Which operators carry a lower bound: 4 electrons in 5 orbitals of Zn(CH₃)H

Zn(CH₃)H, bent to 120°. Bond lengths in Å: C–H4 1.10; Zn–H6 1.58. We keep 4 electrons in 5 localized RHF/def2-SVP orbitals, and freeze the other 36. Filled in the mean field: 1 = σ(C–H4), 2 = σ(Zn–H6). Empty: 3 = p(Zn), 4 = σ*(Zn–H6), 5 = σ*(C–H4).

Let a_p and b_p remove an up and a down electron from orbital p, and E_pq = a_p†a_q + b_p†b_q. Then H = Σ h_pq E_pq + ½ Σ (pq|rs) (E_pq E_rs − δ_qr E_ps) is defined by these rounded integrals, with h_pq = h_qp and (pq|rs) = (qp|rs) = (rs|pq). Any others are set to zero. That can drop small repulsion integrals. With that and the rounding, this H is only a model of the active space. Energies are in millihartree.
h11 = −1606, h22 = −1242, h33 = −732, h44 = −703, h55 = −753, h12 = 6, h13 = −19, h14 = −11, h15 = −25, h23 = −27, h24 = 82, h34 = 104, h35 = 25, h45 = 15
(11|11) = 678, (11|22) = 154, (11|33) = 200, (11|44) = 187, (11|55) = 625, (22|22) = 513, (22|33) = 274, (22|44) = 475, (22|55) = 157, (33|33) = 334, (33|44) = 282, (33|55) = 202, (44|44) = 479, (44|55) = 191, (55|55) = 631
(13|13) = 3, (14|14) = 4, (15|15) = 150, (23|23) = 23, (24|24) = 119, (34|34) = 26, (35|35) = 2, (45|45) = 4
(11|12) = −2, (11|13) = 30, (11|14) = 24, (11|15) = −7, (11|23) = 5, (11|24) = 16, (11|25) = −5, (11|34) = 18, (11|35) = 3, (11|45) = 8, (22|12) = 2, (22|13) = −6, (22|14) = −8, (22|15) = 16, (22|23) = 16, (22|24) = −113, (22|25) = 8, (22|34) = 14, (22|45) = −11, (33|13) = −5, (33|14) = −4, (33|15) = 19, (33|23) = −12, (33|24) = 23, (33|34) = −10, (33|45) = −3, (44|13) = −4, (44|14) = −7, (44|15) = 24, (44|23) = 8, (44|24) = −114, (44|25) = 7, (44|34) = 16, (44|45) = −9, (55|12) = −2, (55|13) = 27, (55|14) = 23, (55|15) = −4, (55|23) = 7, (55|24) = 16, (55|25) = −4, (55|34) = 21, (55|35) = 5, (55|45) = 11
(12|15) = −2, (12|24) = −2, (13|14) = 2, (14|24) = 2, (14|45) = 2, (15|23) = 4, (15|24) = 2, (15|34) = 6, (15|35) = 11, (15|45) = 12, (23|24) = −7, (23|34) = 21, (24|25) = −5, (24|34) = −13, (24|45) = 5, (35|45) = 2

E₀ is the lowest energy of this finite-basis H for 4 electrons with total spin 0. ⟨H⟩ is linear in the moments γ_pq = ⟨E_pq⟩ and Γ(pq|rs) = ⟨E_pq E_rs⟩ − δ_qr γ_ps, the spin-free one- and two-electron reduced density matrices (RDMs). As H is real, we can take the state to be real, with γ_pq = γ_qp and Γ(pq|rs) = Γ(rs|pq) = Γ(qp|sr). Minimizing ⟨H⟩ over all values of the moments that meet a chosen set of necessary conditions is a semidefinite program, and gives a lower bound (the variational 2-RDM method, or bootstrap).

Our operators are the excitations E_pq, the triplet excitations M_pq = √6 b_p†a_q, the singlet pairs S_pq = b_q a_p + b_p a_q, the triplet pairs T_pq = √6 a_q a_p, the hole pairs S† and T†, and c_p = √2 a_p and c†. The square roots only clear fractions. Averaging a state over all directions of its spin leaves γ and Γ unchanged, so we always do so, for trial states too. Then γ and Γ determine the averages of our operators' products. Normal ordering gives
⟨E_pq†E_rs⟩ = δ_pr γ_qs + Γ(qp|rs)
⟨M_pq†M_rs⟩ = 3δ_pr γ_qs − Γ(qp|rs) − 2Γ(qs|rp)

The N-representability conditions that we impose are:
- Sum rules, two for the number of electrons and one for the total spin: Σ γ_pp = 4, Σ_r Γ(pq|rr) = 3γ_pq and Σ_r Γ(pr|rq) = 0.
- Box bounds: 0 ≤ γ_pp ≤ 2, 0 ≤ Γ(pp|qq) ≤ 4, and any other γ is within ±1 and Γ within ±2.
- ⟨A†A⟩ ≥ 0 for each single operator A above.
- The square O†O has ⟨O†O⟩ ≥ 0 for every real combination O of the operators in a chosen basis, so that their moment matrix ⟨A†B⟩ is positive semidefinite. It has a block for each type of operator, and the constant 1 counts as type E. Complete blocks give the P (S, T), Q (S†, T†) and G (E, M) conditions.

This H is small enough to diagonalize, so we do that first. To make a trial state, we take the main kets of the exact lowest state, and optimize and round their amplitudes. This trial state, which we don't normalize, gives an upper bound. In its kets, pq creates the singlet pair a_p†b_q† + a_q†b_p†, and pp creates a_p†b_p†.
ψ = 500|11 22⟩ − 54|11 44⟩ − 45|22 55⟩ + 15|11 34⟩ − 14|11 33⟩ − 8|11 23⟩ + 5|44 55⟩ + 2|11 24⟩ + 2|11 45⟩ + |13 22⟩ + |14 22⟩ − |15 23⟩ + |22 35⟩ + |23 55⟩ + |33 55⟩ − |34 55⟩
Its energy is U ≈ −3916.352, and its correlation energy, counted from its first ket, is 27. The orbitals hold 1.98, 1.97, 0.00, 0.02 and 0.02 electrons, each rounded separately. By the gap we mean U minus the lower bound, and by a gain or loss a rise or fall of the lower bound. We also use E₀ to judge our progress and decide when to stop.

We start with all 111 operators in the basis. The bound is then −3916.469, and the gap is 0.117. Adding the T1 and T2 conditions as well, ⟨O†O + OO†⟩ ≥ 0 for every cubic O, would leave 0.035. The question is which of our operators the bound needs, if we let the gap grow to a limit of about 11. Choices are made before rounding, and ties or very near ties are broken arbitrarily. Gains, losses and computed bounds follow from the rounded gaps, so a very small gain or loss shows as zero. Moments, matrix entries, weights and other diagnostics are each rounded from unrounded values, so they can disagree in the last digits, or show as zero when small. Numbers are computed in floating point unless they are called proved. Proved bounds are rounded outwards, and the windows between them come from the printed numbers, as do percentages. By the minimizer we mean the optimal moments, taken near their analytic centre if they aren't unique.

Leaving aside the smallest blocks:
block | operators | gap without it | gap with no other block
E | 26 | 1.154 | 24.39
M | 25 | 0.188 | 56.8
S | 15 | 0.858 | 578
S† | 15 | 0.165 | 1053
T | 10 | 0.135 | 3859
T† | 10 | 0.117 | 4074

The dual solution is a certificate: it writes ⟨H⟩ as the bound plus nonnegative terms, such as weighted squares. A term's slack is its value in ψ, so the slacks add up to the gap and show where the bound, or ψ, falls short. In a tight certificate, an operator's square can therefore have a large weight only if the operator nearly annihilates ψ. A certificate's split into squares isn't unique, so squares that we quote in different places can come from different splits.

These are some of the certificate's main squares:
weight | operator | slack
468 | E15 + 0.09 E51 − 0.06 E55 + 0.12 + … | 0.02
198 | E55 + E11 + 0.16 E24 − 1.96 + … | 0.003
85 | E24 + 0.69 E23 + 0.09 E42 − 0.06 E13 + … | 0.004
80 | S11† + 0.09 S55† + 0.05 S15† + 0.04 S14† + … | 0.01
77 | S44 + 0.12 S33 + 0.11 S22 − 0.08 S45 + … | 0.01
72 | S55 + 0.16 S15 + 0.09 S11 + 0.08 S35 + … | 0.002
68 | S22† + 0.11 S44† − 0.1 S24† − 0.06 S34† + … | 0.01
42 | M24 + 0.6 M22 + 0.38 M33 + 0.36 M43 + … | 0.005
23 | M15 + 0.14 M55 − 0.09 M51 − 0.08 M45 + … | 0.01
To see why E15 and E51 go together, note that E15|22 55⟩ = E51|11 22⟩. These kets have amplitudes −45 and 500 in ψ, so they cancel in E15 + 0.09 E51. Its square averages to 0.00004 in ψ, against 0.016 for E15 alone.
The sum E11 + E55 counts the electrons in σ(C–H4) and σ*(C–H4) together, and that number fluctuates much less than its parts: its variance is 0.00005 in ψ, against 0.032 for E55 alone.
Note that E24|11 44⟩ = E42|11 22⟩. These kets have amplitudes −54 and 500 in ψ, so they cancel in E24 + 0.11 E42. Its square averages to 0.0019 in ψ, against 0.025 for E24 alone.

We first remove the whole of blocks S†, T, T†, c and c†, which leaves a gap of 0.175. We then try removing each operator in turn, and drop E12, E21, E33, E35, E45, E53, M11, M31, M35, M45, S12, S13 and S14, which add little. That leaves a gap of 0.229. From here we remove one operator at a time. Removing an operator is like adding an infinite ε to its diagonal entry in the moment matrix. As ε grows, the bound falls at the rate Z, the operator's diagonal entry in the certificate's Gram matrix. But Z shrinks as other operators take over, at first over the range r = −Z/(dZ/dε). So Zr is a rough guide to the loss. It is usually too low, and far too low if the others can't take over fully. One extra solve gives Z and r for every operator, from the interior-point solver's Hessian on the central path at a barrier weight of gap/200. The first time, we try every removal by solving again. After that we try the four with the least Zr, five at random, and those that lost least when last tried. We take the one that loses least, and the tables show it with a random sample of the others that we tried.

Next we remove these, with the gap after each: S24 → 0.236; S23 → 0.241; M25 → 0.252; M41 → 0.271; M52 → 0.294.

With 48 operators left, the gap is 0.294. We try 16 removals, and show 8.
operator | Z | r | Zr | loss
E23 | 41 | 0.0013 | 0.053 | 0.079
E25 | 1.7 | 0.016 | 0.027 | 0.180
E52 | 0.017 | 1.4 | 0.024 | 0.171
M12 | 0.53 | 0.042 | 0.022 | 0.745
M23 | 28 | 0.0030 | 0.084 | 0.677
M54 | 1.1 | 0.047 | 0.052 | 0.127
M55 | 25 | 0.00044 | 0.011 | 0.028
S25 | 0.54 | 0.012 | 0.006 | 0.827
We remove M55, which flips the spin in σ*(C–H4).
The new minimizer has Γ(25|52) = −0.001 (−0.016 in ψ; coefficient 0 in ⟨H⟩). For A = M55 and B = M22,
⟨A†A⟩ = 3γ55 − 3Γ(55|55) = 0
⟨A†B⟩ = −Γ(22|55) − 2Γ(25|52) = −0.009, ⟨B†B⟩ = 3γ22 − 3Γ(22|22) = 0.003
So O = A + 0.8B has ⟨O†O⟩ = −0.012, against 0.0012 in ψ.

With 47 operators left, the gap is 0.322. We try 15 removals, and show 5.
operator | Z | r | Zr | loss
M21 | 0.10 | 0.10 | 0.010 | 0.854
M32 | 0.042 | 1.0 | 0.042 | 0.064
M42 | 0.63 | 0.16 | 0.10 | 0.134
S15 | 29 | 0.00048 | 0.014 | 1.058
S25 | 1.0 | 0.021 | 0.021 | 0.886
We remove M32, which moves an electron from σ(Zn–H6) to p(Zn) and flips its spin. That makes E22 matter more: its loss rises from 2.88 to 3.84.
The new minimizer has Γ(11|22) = 3.930 (3.911 in ψ) and Γ(22|44) = 0.0008 (0.0000 in ψ). For A = M24, B = M12, C = M42 and D = M32,
⟨A†A⟩ = 3γ44 − 2Γ(22|44) − Γ(24|42) = 0.0736
⟨A†B⟩ = −3Γ(12|42) = −0.0041, ⟨B†B⟩ = 3γ22 − 2Γ(11|22) − Γ(12|21) = 0.021
⟨A†C⟩ = −3Γ(24|24) = 0.6401, ⟨B†C⟩ = −Γ(12|24) − 2Γ(14|22) = −0.007, ⟨C†C⟩ = 3γ22 − 2Γ(22|44) − Γ(24|42) = 5.909
⟨A†D⟩ = −3Γ(23|24) = −0.176, ⟨B†D⟩ = −Γ(12|23) − 2Γ(13|22) = −0.02, ⟨C†D⟩ = −2Γ(22|34) − Γ(23|42) = 0.00, ⟨D†D⟩ = 3γ22 − 2Γ(22|33) − Γ(23|32) = 5.91
So O = A + 0.2B − 0.11C + 0.03D has ⟨O†O⟩ = −0.0017, against 0.0021 in ψ.

Next we remove E31, which leaves a gap of 0.524.

With 45 operators left, the gap is 0.524. We try 14 removals, and show 8.
operator | Z | r | Zr | loss
E14 | 3.5 | 0.017 | 0.060 | 0.946
E23 | 18 | 0.0017 | 0.031 | 0.112
M12 | 0.66 | 0.046 | 0.030 | 0.875
M21 | 0.14 | 0.10 | 0.014 | 0.853
M33 | 29 | 0.0069 | 0.20 | 0.396
M34 | 6.7 | 0.018 | 0.12 | 0.417
M54 | 2.9 | 0.040 | 0.12 | 0.284
S15 | 37 | 0.00030 | 0.011 | 1.016
We remove E23, which moves an electron from p(Zn) to σ(Zn–H6). That makes E22 matter more: its loss rises from 4.05 to 6.26.
The new minimizer has Γ(15|32) = −0.003 (0.001 in ψ; coefficient 8 in ⟨H⟩) and Γ(15|23) = −0.019 (−0.008 in ψ; coefficient 8 in ⟨H⟩). For A = E15, B = E23, C = E51 and D = E32,
⟨A†A⟩ = γ55 + Γ(15|51) = 0.0164
⟨A†B⟩ = Γ(15|32) = −0.0027, ⟨B†B⟩ = γ33 + Γ(23|32) = 0.0062
⟨A†C⟩ = Γ(15|15) = −0.179, ⟨B†C⟩ = Γ(15|23) = −0.019, ⟨C†C⟩ = γ11 + Γ(15|51) = 1.98
⟨A†D⟩ = Γ(15|23) = −0.019, ⟨B†D⟩ = Γ(23|23) = −0.070, ⟨C†D⟩ = Γ(15|32) = 0.00, ⟨D†D⟩ = γ22 + Γ(23|32) = 1.97
So O = A + 0.7B + 0.1C + 0.03D has ⟨O†O⟩ = −0.0053, against 0.0016 in ψ.

With 44 operators left, the gap is 0.636. We try 15 removals, and show 7.
operator | Z | r | Zr | loss
E43 | 60 | 0.0020 | 0.12 | 0.288
E52 | 0.014 | 1.7 | 0.024 | 0.203
M21 | 0.11 | 0.075 | 0.008 | 0.837
M42 | 0.59 | 0.84 | 0.50 | 0.471
M54 | 3.4 | 0.043 | 0.15 | 0.305
S15 | 25 | 0.00041 | 0.010 | 1.008
S55 | 44 | 0.00059 | 0.026 | 92.0
We remove E52, which moves an electron from σ(Zn–H6) to σ*(C–H4).

With 43 operators left, the gap is 0.839. We try 14 removals, and show 8.
operator | Z | r | Zr | loss
E25 | 5.4 | 0.013 | 0.070 | 2.076
E54 | 1.8 | 0.026 | 0.047 | 0.170
M15 | 113 | 0.0040 | 0.45 | 84.0
M21 | 0.15 | 0.061 | 0.009 | 0.959
M54 | 3.9 | 0.048 | 0.19 | 0.426
S15 | 23 | 0.00038 | 0.009 | 0.923
S33 | 58 | 0.0066 | 0.38 | 55.2
S45 | 12 | 0.0065 | 0.078 | 1.399
We remove E54, which moves an electron from σ*(Zn–H6) to σ*(C–H4).
The new minimizer has Γ(24|45) = −0.0123 (0.000 in ψ; coefficient 10 in ⟨H⟩), Γ(45|54) = −0.015 (0.000 in ψ; coefficient 4 in ⟨H⟩), γ22 = 1.97, γ44 = 0.0263, Γ(24|24) = −0.216, Γ(24|42) = 0.000 and Γ(24|54) = −0.011. For O = E24 + 0.7 E54 + 0.1 E42,
⟨O†O⟩ = [γ44 + Γ(24|42)] + 0.49[γ44 + Γ(45|54)] + 0.01[γ22 + Γ(24|42)] + 1.4Γ(24|45) + 0.2Γ(24|24) + 0.14Γ(24|54) = 0.0263 + 0.0055 + 0.0197 − 0.0172 − 0.0432 − 0.0015 = −0.0104, against 0.014 in ψ.

With 42 operators left, the gap is 1.009. We try 20 removals, and show 5.
operator | Z | r | Zr | loss
E43 | 59 | 0.0022 | 0.13 | 0.275
E44 | 80 | 0.0075 | 0.60 | 8.49
M42 | 0.58 | 0.85 | 0.49 | 0.486
M44 | 110 | 0.041 | 4.5 | 2.48
S35 | 39 | 0.0071 | 0.28 | 73.0
We remove E43, which moves an electron from p(Zn) to σ*(Zn–H6).
The new minimizer has Γ(13|34) = −0.0027 (0.0000 in ψ; coefficient 0 in ⟨H⟩) and Γ(25|34) = 0.0028 (−0.0001 in ψ; coefficient 0 in ⟨H⟩). For A = E43, B = E13, C = E25 and D = E44,
⟨A†A⟩ = γ33 + Γ(34|43) = 0.00835
⟨A†B⟩ = Γ(13|34) = −0.00270, ⟨B†B⟩ = γ33 + Γ(13|31) = 0.00397
⟨A†C⟩ = Γ(25|34) = 0.00278, ⟨B†C⟩ = Γ(13|52) = 0.0031, ⟨C†C⟩ = γ55 + Γ(25|52) = 0.0196
⟨A†D⟩ = γ34 + Γ(34|44) = −0.01695, ⟨B†D⟩ = Γ(13|44) = 0.0003, ⟨C†D⟩ = Γ(25|44) = 0.0024, ⟨D†D⟩ = γ44 + Γ(44|44) = 0.0507
So O = A + 0.8B − 0.3C + 0.3D has ⟨O†O⟩ = −0.00072, against 0.0013 in ψ.

With 41 operators left, the gap is 1.284. We try 11 removals, and show 7.
operator | Z | r | Zr | loss
E34 | 0.89 | 0.017 | 0.015 | 0.038
E51 | 2.9 | 0.22 | 0.64 | 1.681
M21 | 0.15 | 0.067 | 0.010 | 0.905
M42 | 0.30 | 0.61 | 0.18 | 0.328
S15 | 31 | 0.00042 | 0.013 | 8.47
S22 | 2.2 | 1.0 | 2.2 | 46.8
S25 | 3.4 | 0.011 | 0.037 | 2.97
We remove E34, which moves an electron from σ*(Zn–H6) to p(Zn).

With 40 operators left, the gap is 1.322. We try 13 removals, and show 8.
operator | Z | r | Zr | loss
E15 | 339 | 0.0022 | 0.75 | 84.0
E41 | 0.036 | 6.4 | 0.23 | 0.522
M23 | 20 | 0.028 | 0.56 | 107.4
M33 | 18 | 0.010 | 0.18 | 3.43
M42 | 0.31 | 0.69 | 0.21 | 0.463
M43 | 57 | 0.023 | 1.3 | 4.89
M53 | 19 | 0.030 | 0.57 | 144.5
M54 | 6.8 | 0.093 | 0.63 | 74.0
We remove M42, which moves an electron from σ(Zn–H6) to σ*(Zn–H6) and flips its spin. That makes the constant matter more: its loss rises from 2.03 to 3.53.
The new minimizer has Γ(11|23) = −0.20 (−0.06 in ψ; coefficient 10 in ⟨H⟩). For A = M24, B = M13, C = M12 and D = M42,
⟨A†A⟩ = 3γ44 − 2Γ(22|44) − Γ(24|42) = 0.080
⟨A†B⟩ = −2Γ(12|43) − Γ(13|42) = −0.005, ⟨B†B⟩ = 3γ33 − 2Γ(11|33) − Γ(13|31) = 0.012
⟨A†C⟩ = −3Γ(12|42) = −0.030, ⟨B†C⟩ = 3γ23 − 2Γ(11|23) − Γ(12|31) = 0.004, ⟨C†C⟩ = 3γ22 − 2Γ(11|22) − Γ(12|21) = 0.018
⟨A†D⟩ = −3Γ(24|24) = 0.66, ⟨B†D⟩ = −Γ(13|24) − 2Γ(14|23) = −0.24, ⟨C†D⟩ = −Γ(12|24) − 2Γ(14|22) = 0.00, ⟨D†D⟩ = 3γ22 − 2Γ(22|44) − Γ(24|42) = 5.89
So O = A − 0.8B + 0.7C − 0.1D has ⟨O†O⟩ = −0.053, against 0.031 in ψ.

With 39 operators left, the gap is 1.785. We try 13 removals, and show 9.
operator | Z | r | Zr | loss
1 | 670 | 0.0026 | 1.7 | 3.53
E41 | 0.035 | 5.0 | 0.18 | 0.626
E42 | 2.6 | 0.55 | 1.4 | 2.53
E51 | 2.8 | 0.20 | 0.56 | 1.63
M21 | 0.19 | 0.066 | 0.013 | 0.903
M51 | 1.0 | 0.50 | 0.50 | 1.68
S15 | 38 | 0.00040 | 0.015 | 8.47
S25 | 3.6 | 0.013 | 0.047 | 21.34
S44 | 161 | 0.029 | 4.7 | 47.5
We remove E41, which moves an electron from σ(C–H4) to σ*(Zn–H6). That makes S11 matter more: its loss rises from 7.39 to 23.14.
The new minimizer has Γ(14|24) = −0.15 (0.00 in ψ; coefficient 4 in ⟨H⟩). For A = E24, B = E42 and C = E41,
⟨A†A⟩ = γ44 + Γ(24|42) = 0.0285
⟨A†B⟩ = Γ(24|24) = −0.221, ⟨B†B⟩ = γ22 + Γ(24|42) = 1.97
⟨A†C⟩ = Γ(14|24) = −0.148, ⟨B†C⟩ = γ12 + Γ(14|42) = 0.01, ⟨C†C⟩ = γ11 + Γ(14|41) = 1.97
So O = A + 0.1B + 0.07C has ⟨O†O⟩ = −0.0069, against 0.012 in ψ.

With 38 operators left, the gap is 2.411. We try 10 removals, and show 5.
operator | Z | r | Zr | loss
1 | 656 | 0.0024 | 1.6 | 3.26
E51 | 2.8 | 0.21 | 0.59 | 1.59
M21 | 0.67 | 0.071 | 0.048 | 1.00
M24 | 5.9 | 0.083 | 0.49 | 60.6
M54 | 7.2 | 0.12 | 0.86 | 74.0
We remove M21, which moves an electron from σ(C–H4) to σ(Zn–H6) and flips its spin.
The new minimizer has Γ(12|12) = 1.96 (0.00 in ψ; coefficient 0 in ⟨H⟩), γ11 = 1.98, γ22 = 1.96, Γ(11|22) = 3.92 and Γ(12|21) = −1.96. For O = M12 + M21,
⟨O†O⟩ = [3γ22 − 2Γ(11|22) − Γ(12|21)] + [3γ11 − 2Γ(11|22) − Γ(12|21)] − 6Γ(12|12) = 0.00 + 0.06 − 11.76 = −11.70, against 0.1 in ψ.

With 37 operators left, the gap is 3.41. We try 15 removals, and show 9.
operator | Z | r | Zr | loss
E22 | 62 | 0.059 | 3.7 | 8.42
E25 | 5.7 | 0.020 | 0.11 | 6.00
E51 | 2.8 | 0.23 | 0.64 | 1.74
M34 | 11 | 0.027 | 0.30 | 85.5
M44 | 117 | 0.039 | 4.6 | 10.42
M51 | 1.1 | 0.53 | 0.58 | 1.28
S15 | 43 | 0.00058 | 0.025 | 8.33
S25 | 6.0 | 0.0090 | 0.054 | 21.60
S33 | 61 | 0.016 | 1.0 | 54.6
We remove M51, which moves an electron from σ(C–H4) to σ*(C–H4) and flips its spin. That makes S11 matter more: its loss rises from 22.69 to 38.2.
The new minimizer has Γ(11|45) = −0.04 (0.00 in ψ; coefficient 16 in ⟨H⟩). For A = M15, B = M14 and C = M51,
⟨A†A⟩ = 3γ55 − 2Γ(11|55) − Γ(15|51) = 0.056
⟨A†B⟩ = 3γ45 − 2Γ(11|45) − Γ(14|51) = 0.039, ⟨B†B⟩ = 3γ44 − 2Γ(11|44) − Γ(14|41) = 0.04
⟨A†C⟩ = −3Γ(15|15) = 0.59, ⟨B†C⟩ = −3Γ(14|15) = −0.20, ⟨C†C⟩ = 3γ11 − 2Γ(11|55) − Γ(15|51) = 5.93
So O = A − 0.7B − 0.1C has ⟨O†O⟩ = −0.066, against 0.0010 in ψ.

With 36 operators left, the gap is 4.69. We try 14 removals, and show 7.
operator | Z | r | Zr | loss
1 | 617 | 0.0030 | 1.9 | 3.77
E51 | 2.5 | 0.66 | 1.7 | 2.53
M13 | 16 | 0.041 | 0.66 | 64.9
M22 | 15 | 0.042 | 0.63 | 78.6
M33 | 25 | 0.027 | 0.68 | 10.00
M43 | 39 | 0.035 | 1.4 | 65.7
S25 | 7.5 | 0.015 | 0.11 | 29.4
We remove E51, which moves an electron from σ(C–H4) to σ*(C–H4).
The new minimizer has Γ(14|51) = 0.015 (0.001 in ψ; coefficient 0 in ⟨H⟩), Γ(14|15) = 0.08 (0.00 in ψ; coefficient 0 in ⟨H⟩), Γ(15|15) = −0.219 (−0.18 in ψ; coefficient 150 in ⟨H⟩), γ11 = 1.98, γ44 = 0.031, γ45 = −0.006, γ55 = 0.024, Γ(14|41) = −0.019 and Γ(15|51) = −0.008. For O = E15 − 0.6 E14 + 0.1 E51,
⟨O†O⟩ = [γ55 + Γ(15|51)] + 0.36[γ44 + Γ(14|41)] + 0.01[γ11 + Γ(15|51)] − 1.2[γ45 + Γ(14|51)] + 0.2Γ(15|15) − 0.12Γ(14|15) = 0.016 + 0.004 + 0.020 − 0.011 − 0.044 − 0.010 = −0.025, against 0.0003 in ψ.

With 35 operators left, the gap is 7.22. We try 11 removals, and show 7.
operator | Z | r | Zr | loss
1 | 533 | 0.0030 | 1.6 | 3.45
E25 | 3.9 | 0.022 | 0.086 | 6.04
E55 | 116 | 0.048 | 5.6 | 7.03
S15 | 68 | 0.0014 | 0.10 | 8.43
S25 | 4.4 | 0.023 | 0.10 | 29.2
S34 | 66 | 0.0046 | 0.30 | 16.59
S45 | 43 | 0.033 | 1.4 | 10.06
We remove the constant. That makes E22 matter more: its loss rises from 7.85 to 25.4.
The new minimizer has Γ(11|25) = 0.102 (0.00 in ψ; coefficient −10 in ⟨H⟩), γ11 = 1.971, γ25 = 0.023, γ55 = 0.029, Γ(11|11) = 1.95 and Γ(25|52) = −0.017. For O = E25 − 0.5 E11 + 1,
⟨O†O⟩ = [γ55 + Γ(25|52)] + 0.25[γ11 + Γ(11|11)] + 1 − Γ(11|25) + 2γ25 − γ11 = 0.012 + 0.980 + 1.000 − 0.102 + 0.046 − 1.971 = −0.035, against 0.0083 in ψ.

Every removal that we try now would take the gap past our limit, so we stop. A check of all the removals shows that the cheapest, of E25, would raise it to 16.50. We end with these 34 operators, for which the bound is −3927.02 and the gap is 10.67:
Block E: E11, E13, E14, E15, E22, E24, E25, E32, E42, E44, E55
Block M: M12, M13, M14, M15, M22, M23, M24, M33, M34, M43, M44, M53, M54
Block S: all but S12, S13, S14, S23 and S24

Losses don't add. Two operators that can stand in for each other lose more together than the sum, and two that need each other lose less. We try a random 40 of the 364 pairs that share an orbital or a block. These are the three that lose most relative to the sum, the two that lose least, and three more at random:
A | B | without A | without B | without both
E11 | E55 | 26.1 | 13.39 | 261.9
E14 | M54 | 132.6 | 83.6 | 214.5
E22 | M24 | 25.4 | 70.7 | 171.7
E55 | S25 | 13.39 | 28.9 | 68.5
M12 | M22 | 57.0 | 80.8 | 128.8
M13 | M15 | 134.8 | 196.2 | 297
S15 | S33 | 8.40 | 53.7 | 62.2
S22 | S33 | 55.1 | 53.7 | 65.5

The sum-of-squares certificate for the conditions that we chose, rounded to rational numbers and verified in exact arithmetic, proves E₀ ≥ −3927.02. These are some of its main squares:
weight | operator | slack
311 | S55 + 0.12 S11 + 0.07 S45 + 0.06 S35 + … | 1.2
173 | S44 + 0.23 S34 − 0.15 S45 + 0.13 S33 + … | 0.3
128 | E24 + 0.27 E55 − 0.23 E22 + 0.23 E11 + … | 0.2
127 | M44 + 0.27 M43 − 0.19 M54 + 0.16 M24 + … | 0.5
94 | S34 − 0.22 S33 − 0.07 S22 + 0.03 S45 + … | 0.4
90 | E22 − 0.99 E11 + 0.89 E44 − 0.67 E55 + … | 0.9
Note that S55|22 55⟩ = S11|11 22⟩. These kets have amplitudes −45 and 500 in ψ, so they cancel in S55 + 0.09 S11. Its square averages to 0.00001 in ψ, against 0.032 for S55 alone.

With the trial state, we have proved −3927.02 ≤ E₀ ≤ −3916.35, a window of 10.67, or 40% of ψ's correlation energy. Our earlier diagonalization gave E₀ ≈ −3916.39, so the lower bound is off by 10.63 and the upper by 0.04.